Quantum bond vibrations in a C₂₀H₁₄ skeleton with two six-membered rings and two seven-membered rings

In a Su–Schrieffer–Heeger model without Coulomb terms, 20 π electrons in all, each of spin ½, move on 20 carbon atoms, bonded along 1–2–3–4–5–6–7–1, 4–11–10–9–8–5, 9–15–14–13–12–10, 12–20–19–18–17–16–13. The one-electron matrix h has −t on each of the 23 bonds, and each t is the coordinate of its own untruncated oscillator, with the potential (t − 1)²/κ and the quantum ω. In units of an unstrained bond's hopping, κ = 0.5 and ω = 0.1. Enclose the ground energy E, counted from the free oscillators' zero-point energy.

Bounds are rounded outwards (lower ones down, upper ones up), and both terms of a bond's energy are rounded so as to lower it. The tables' gaps come from the printed numbers.

At t = 1, det(x + h) = x²⁰ − 23x¹⁸ + 221x¹⁶ − 1160x¹⁴ − 4x¹³ + 3646x¹² + 56x¹¹ − 7064x¹⁰ − 294x⁹ + 8353x⁸ + 736x⁷ − 5735x⁶ − 912x⁵ + 2028x⁴ + 516x³ − 259x² − 100x − 8. The occupied Hückel levels are −2.477, −2.162, −1.798, −1.551, −1.472, −1.353, −1.197, −0.939, −0.624, 0.127, which before rounding give −26.893. A Lewis structure that doubles 1–2, 3–4, 5–8, 6–7, 9–15, 10–11, 12–20, 13–14, 16–17, 18–19, at t = 1.5, gives E ≤ −10·2.5 = −25.

At any geometry the electrons' energy is at least −tr|X|, with X = h − μ, and tr|X| ≤ tr(A + XA⁻¹X)/2 for every matrix A > 0. That is quadratic in the t's, so H lies above a set of softened harmonic oscillators. For μ = 0 and a diagonal A, each atom adds −A/2. A bond gains −ct², with c the mean of 1/A on its two atoms, and its ground energy is −c/(1 − κc) + (ω/2)(√(1 − κc) − 1).
A = 2, as in McClelland's bound, gives E ≥ −20·1 − 23(0.6667 + 0.0067) = −35.4882. Better, take A = 1.9 on the 14 atoms with two bonds and 2.3 on the six atoms with three bonds:
nine bonds of type 2–2: c = 10/19, 1 − κc = 14/19, energy −0.7143 − 0.0071
ten bonds of type 2–3: c = 210/437, 1 − κc = 332/437, energy −0.6326 − 0.0065
four bonds of type 3–3: c = 10/23, 1 − κc = 18/23, energy −0.5556 − 0.0058
So E ≥ −(14·1.9 + 6·2.3)/2 − 9·0.7214 − 10·0.6391 − 4·0.5614 = −35.3292.

From above, relaxing the bonds to t = 1 + κp, with p the bond order, moves the levels to −3.16, −2.78, −2.34, −2.03, −1.91, −1.77, −1.53, −1.23, −0.85, 0.15, at an elastic cost of 4.020. From the unrounded levels, that determinant gives E ≤ −30.900, and mixing in states with one phonon and one electron–hole pair gives E ≤ −30.972 (30 ms). The unrounded levels' HOMO–LUMO gap goes from 0.141 to 0.217. The tables give upper minus lower bound relative to the upper bound's gain over Hückel, here 4.079. The choice A = |X|, with μ at the Fermi level, makes the inequality exact at one geometry. At the relaxed one its diagonal is 1.59, 1.73, 1.56, 2.01, 2.01, 1.57, 1.73, 1.61, 2.02, 2.00, 1.61, 1.94, 1.97, 1.70, 1.67, 1.59, 1.69, 1.63, 1.69, 1.59. The first two rows are worked above, and the last bound is a separate certificate with a full matrix A.
A | E ≥ | gap
a number | −35.4882 | 111%
by number of bonds | −35.3292 | 107%
|X| with every t ≈ 1.29 | no bound: the oscillators are unstable | undefined
|X| at the relaxed geometry | no bound: the oscillators are unstable | undefined
optimized (20 ms) | −31.336 | 8.9%

The optimized A leaves frequencies of 0.41 to 0.88 times ω. Against the determinant it loses 0.436, 20% of that in the potential's minimum and 80% in zero-point energy, while the phonon admixture gains 0.072. Uncertified:
bonds | Hückel p | relaxed t | mean t in the lower bound
1–2 | 0.61 | 1.31 | 1.30
1–7 | 0.59 | 1.28 | 1.30
2–3 | 0.69 | 1.34 | 1.35
3–4 | 0.49 | 1.24 | 1.24
4–5 | 0.48 | 1.24 | 1.23
4–11 | 0.63 | 1.32 | 1.32
5–6 | 0.46 | 1.21 | 1.23
5–8 | 0.65 | 1.35 | 1.32
6–7 | 0.71 | 1.38 | 1.35
8–9 | 0.53 | 1.26 | 1.28
9–10 | 0.53 | 1.27 | 1.25
9–15 | 0.55 | 1.28 | 1.27
10–11 | 0.57 | 1.29 | 1.29
10–12 | 0.49 | 1.24 | 1.25
12–13 | 0.45 | 1.23 | 1.24
12–20 | 0.61 | 1.31 | 1.28
13–14 | 0.57 | 1.28 | 1.28
13–16 | 0.56 | 1.27 | 1.26
14–15 | 0.70 | 1.35 | 1.36
16–17 | 0.67 | 1.35 | 1.34
17–18 | 0.62 | 1.30 | 1.30
18–19 | 0.65 | 1.33 | 1.31
19–20 | 0.64 | 1.31 | 1.33

one change | range of relaxed t | E ≥, relaxed A | E ≥, optimized A | E ≤ | gap
ω = 0.03 | as above | unstable | −31.069 | −30.924 | 3.6%
ω = 0.3 | as above | unstable | −31.942 | −31.083 | 21%
ω = 0.5 | as above | unstable | −32.462 | −31.173 | 30%
ω = 1 | as above | unstable | −33.604 | −31.345 | 51%
κ = 0.1 | 1.05 to 1.07 | −27.816 | −27.801 | −27.710 | 11%
κ = 0.2 | 1.09 to 1.14 | −28.743 | −28.694 | −28.527 | 10%
κ = 0.3 | 1.13 to 1.22 | unstable | −29.578 | −29.343 | 9.6%
κ = 1.2 | 1.41 to 2.03 | unstable | −37.509 | −36.744 | 7.8%
κ = 1.5 | 1.46 to 2.34 | unstable | −40.200 | −39.302 | 7.2%